Bose–Bose mixture on the comb at filling 3/4 + 1/4

Each site of the infinite comb (a backbone of A sites, each with one B site hanging from it) holds any number of bosons a and b, with n = n_a + n_b. An A site (1/2 of all) has 2 backbone bonds and 1 tooth bond, and a B site has 1 tooth bond.
H = −Σ_backbone K_ij − ¼ Σ_tooth K_ij + Σ u_i, with K_ij = a_i†a_j + b_i†b_j + h.c. and u = ½n_a(n_a − 1) + ½n_b(n_b − 1) + ½n_a n_b.
Bound e, the lowest energy per site at mean density ⟨n_a⟩ = 3/4 and ⟨n_b⟩ = 1/4.

Bounds and percentage ranges are rounded outwards (lower ends down, upper ends up). Gaps and other percentages come from the printed numbers.

Anderson's bound writes H as a sum of overlapping cluster Hamiltonians h, each at least its lowest level. A chemical potential handles the density: replacing u by v = u + 0.75n_a + 1.04n_b shifts e by 0.8225. Each h conserves N = Σ n, so small N can be diagonalized (levels at or near the minimum are rounded down, to certified floors). For the tail of large N, h is bounded by a sum of one-site floors, since ±K_ij ≤ n_i + n_j, and minimizing over the composition gives u ≥ (3/8)n² − ½n. Of the coefficients of n_a and n_b, the lower is used for n.
A backbone bond has h = −K₁₂ + (4/9)(v₁ + v₂). On |ab, a⟩, |a², b⟩, |a²b, 0⟩ (symmetrized) it is [79/225, −√2, −√2; −√2, 118/75, −1; −√2, −1, 454/225]. For N = 0…8 the lowest levels, with their (N_a, N_b), are 0, −0.667 (1, 0), −1.123 (2, 0), −1.444 (2, 1), −1.5777 (3, 1), −1.577 (3, 2), −1.384 (4, 2), −1.058 (4, 3), −0.538 (5, 3). For whole n the floor is (1/6)n² − (8/9)n ≥ 0.6n − 148/45 on each end, so h ≥ 0.6N − 296/45, which is at least −1.1778 from N = 9 on.
A tooth bond, from A to B, has h = −¼K₁₂ + (1/9)v₁ + v₂. On |0, a²⟩, |a, a⟩, |a², 0⟩ it is [5/2, −¼√2, 0; −¼√2, 5/6, −¼√2; 0, −¼√2, 5/18]. For N = 0…5 the lowest levels, with their (N_a, N_b), are 0, −0.0001 (1, 0), 0.096 (2, 0), 0.246 (2, 1), 0.485 (3, 1), 0.784 (3, 2). For whole n the floor is (1/24)n² − (2/9)n ≥ 0.3n − 49/30 on A and 0.375n² ≥ 0.3n on B, so h ≥ 0.3N − 49/30, which is at least 0.1666 from N = 6 on.
So e ≥ −0.8225 + 1/2 × (−1.5777) + 1/2 × (−0.0001) ≥ −1.612.

For the star of bonds around an A site, let h be 0.64u + 0.24n_a + 0.48n_b at the centre, plus the mean of 0.36u + 0.48n_a + 0.64n_b − K over its 2 backbone neighbours, plus u + 0.72n_a + 1.12n_b − 0.25K for its tooth neighbour. For N = 0…9 the lowest levels, with their (N_a, N_b), are 0, −0.493 (1, 0), −0.836 (2, 0), −1.065 (3, 0), −1.21 (3, 1), −1.2953 (4, 1), −1.296 (4, 2), −1.252 (5, 2), −1.127 (6, 2), −0.958 (6, 3), and none is below −0.715 from there to N = 14. For whole n the floor is 0.24n² − 1.33n ≥ 0.4n − 3.08 on the centre, 0.0675n² − 0.35n ≥ 0.4n − 2.07 on each of 2 tips and 0.375n² − 0.03n ≥ 0.4n − 0.055 on one tip, so h ≥ 0.4N − 7.275, which is at least −1.275 from N = 15 on. The stars add up to H with u replaced by u + 0.72n_a + 1.12n_b, so e ≥ −0.82 + 1/2 × (−1.296) ≥ −1.468.

Trial states bound e from above. The best Gutzwiller product of one-site states that was found has probabilities P(0), P(1), … ≈ 0.097, 0.309, 0.342, 0.184, 0.056, 0.011, 0.001, <0.001, … with |⟨a⟩| = 1.15 and |⟨b⟩| = 0.68 on A, and 0.838, 0.156, 0.006, <0.001, … with |⟨a⟩| = 0.37 and |⟨b⟩| = 0.16 on B. From its unrounded amplitudes, on-site energy 0.539 and hopping −1.911 give e ≤ −1.372. Products of clusters of 2 and 1 sites, holding 1/2 of the backbone bonds, give −1.382. Matrix-product states of bond dimension 2, 4 and 8 give −1.402, −1.409 and −1.411.

In the table, a cluster's bonds first have equal weights within a class, each with its share of its ends. Then each u, n_a, n_b and bond gets its own weight. The chemical potential is optimized for every entry. Sectors up to the listed N (lower for a row's smaller clusters) are certified one by one, on symmetric states, which hold the lowest level by Perron–Frobenius. An asterisk means that the tail's floor is reached, so a higher N could do better. Gaps from the reweighted bounds to −1.411 are relative to T = 1.92, the size of the hopping energy in the matrix-product state.
clusters | sites | N ≤ | states in the largest sector | e ≥ (equal) | e ≥ (reweighted) | gap | seconds
bonds | 2, 2 | 18 | 100 | −1.612 | −1.531* | 6.3% | 3
pairs of adjacent bonds of one class + tooth bonds | 3, 2 | 22 | 3060 | −1.555 | −1.480* | 3.6% | 17
stars | 4 | 18 | 24650 | −1.471 | −1.468 | 3.0% | 35

Once averaged over the lattice's symmetries, a state has the same ⟨n⟩, ⟨u⟩ and ⟨K⟩ throughout each class, and reweighting exploits that. The optimum of the equally weighted stars has these uncertified averages:
part | averages | its best share of the class's u or K
α: 1 A site of degree 3 | ⟨n⟩ = 1.79, ⟨u⟩ = 0.91 | 0.64
β: 2 A sites of degree 1 | ⟨n⟩ = 1.96, ⟨u⟩ = 1.06 | 0.36
γ: 1 B site of degree 1 | ⟨n⟩ = 0.14, ⟨u⟩ = 0.003 | 1.00
2 backbone bonds α–β | ⟨K⟩ = 3.68 | 1.00
1 tooth bond α–γ | ⟨K⟩ = 0.97 | 1.00
After reweighting, ⟨u⟩ = 0.96 on A sites, ⟨u⟩ = 0.003 on B sites, ⟨K⟩ = 3.65 on backbone bonds and ⟨K⟩ = 1.01 on tooth bonds. Leaving the weights of n or of u unoptimized gives −1.470 or −1.469. With all weights free, also making equivalent sites agree on every P(n) up to n = 4 adds nothing visible. At the reweighted optimum (−1.468) the 4-site cluster has N = 5 and 6 with weights 0.29 and 0.71. Thus −1.468 ≤ e ≤ −1.411, and the Gutzwiller bound is too high by 2.0% to 5.0% of T.

With the hopping scaled by s, using reweighted bonds:
s | e ≥ | Gutzwiller e ≤
1/4 | −0.217 (limited by the tail) | −0.145
1/2 | −0.606 (limited by the tail) | −0.480
3/4 | −1.042 (limited by the tail) | −0.905
5/4 | −2.027 (limited by the tail) | −1.856
3/2 | −2.530 (limited by the tail) | −2.349
2 | −3.540 (limited by the tail) | −3.344
As e is concave in s, the true hopping energy at s = 1 is at least (−3.54 + 1.411)/1 = −2.129 and at most (−1.411 + 0.606)/0.5 = −1.61.